Two coupled potential curves

(a) A particle on the line with two internal states has H = −d²/dx² + [[V₁, C], [C, V₂]] (ħ²/2m = 1), with V₁ = 4x², V₂ = x² − 4x + 1 and C = x. Enclose its lowest energy E₀.
(b) As in (a), with V₂ = x² − 4x + 2.
(c) As in (a), with V₂ = x² − 4x + 4.

Bounds are rounded outwards (lower ones down, upper ones up). Gaps and percentages come from the rounded numbers as printed.

(a) Each channel obeys −d²/dx² ≥ W′ − W² with a W of its own. So with Uᵢ = Vᵢ + Wᵢ′ − Wᵢ², H ≥ E if U₁ > E and (U₁ − E)(U₂ − E) ≥ C² everywhere.

Take W₁ = W₂ = 3x/4 − 3/2, and E = −5/2. Then
  U₁ − E = 55x²/16 + 9x/4 + 1 = (81/64)(x + 8/9)² + 139x²/64
  U₂ − E = 7x²/16 − 7x/4 + 2
  (U₁ − E)(U₂ − E) − C² = 385x⁴/256 − 161x³/32 + 19x²/8 + 11x/4 + 2 = (x − 2)²[(385/256)(x + 18/55)² + 239/1760] + 13/16
so E₀ ≥ −5/2 = −2.5.

Upper bound. Put exp(−a(x − bᵢ)²/2) in channel i, with overlap exp(−a(b₁ − b₂)²/4). For a = 1, b₁ = 2 and b₂ = 2, the channels' energies are 1/2 + 2 + 16 = 37/2 and 1/2 + 1/2 − 3 = −2, and their coupling is 2. So E₀ ≤ 33/4 − √((41/4)² + 4) = 33/4 − √1745/4 < −2.193.

So −2.500 ≤ E₀ ≤ −2.193, a gap of 30% of the height above the lower adiabatic curve's minimum (1.01). Numerically (uncertified) E₀ ≈ −2.2019. On the same scale the lower bound misses it by 30%, and the upper by 0.88%.

(b) Take W₁ = W₂ = 2x/3 − 4/3, and E = −5/3. Then
  U₁ − E = 32x²/9 + 16x/9 + 5/9 = (32/9)(x + 1/4)² + 1/3
  U₂ − E = 5x²/9 − 20x/9 + 23/9
  (U₁ − E)(U₂ − E) − C² = 160x⁴/81 − 560x³/81 + 40x²/9 + 268x/81 + 115/81 = (160/81)(x² − 7x/4 − 1/2)² + (10/27)(x − 1/5)² + 41/45
so E₀ ≥ −5/3 > −1.6667.

Take W₁ = 0 and W₂ = x − 2, and E = −19/15. Then
  U₁ − E = 4x² + 19/15
  U₂ − E = 4/15
  (U₁ − E)(U₂ − E) − C² = x²/15 + 76/225
so E₀ ≥ −19/15 > −1.2667.

For a = 1, b₁ = 5/3 and b₂ = 2, the channels' energies are 1/2 + 2 + 100/9 = 245/18 and 1/2 + 1/2 − 2 = −1, and their coupling is 11e^(−1/36)/6. So E₀ ≤ 227/36 − √((263/36)² + 121e^(−1/18)/36) < −1.2144.

So −1.2667 ≤ E₀ ≤ −1.2144, a gap of 5.2% of the height above the lower adiabatic curve's minimum (1.00). Numerically (uncertified) E₀ ≈ −1.21532. On the same scale the lower bounds −1.6667 and −1.2667 miss it by 45% and 5.1%, and the upper by 0.092%.

(c) Take W₁ = W₂ = x/2 − 1/2, and E = −1/3. Then
  U₁ − E = 15x²/4 + x/2 + 7/12 = (15/4)(x + 1/15)² + 17/30
  U₂ − E = 3x²/4 − 7x/2 + 55/12
  (U₁ − E)(U₂ − E) − C² = 45x⁴/16 − 51x³/4 + 119x²/8 + x/4 + 385/144 = (45/16)x²(x − 34/15)² + (17/40)(x + 5/17)² + 6455/2448
so E₀ ≥ −1/3 > −0.334.

Take W₁ = 3x/4 and W₂ = x − 2, and E = 7/10. Then
  U₁ − E = 55x²/16 + 1/20
  U₂ − E = 3/10
  (U₁ − E)(U₂ − E) − C² = x²/32 + 3/200
so E₀ ≥ 7/10 = 0.7.

For a = 1, b₁ = 3/2 and b₂ = 2, the channels' energies are 1/2 + 2 + 9 = 23/2 and 1/2 + 1/2 = 1, and their coupling is 7e^(−1/16)/4. So E₀ ≤ 25/4 − √((21/4)² + 49e^(−1/8)/16) < 0.749.

So 0.700 ≤ E₀ ≤ 0.749, a gap of 5.0% of the height above the lower adiabatic curve's minimum (0.988). Numerically (uncertified) E₀ ≈ 0.7418. On the same scale the lower bounds −0.334 and 0.700 miss it by 109% and 4.2%, and the upper by 0.73%.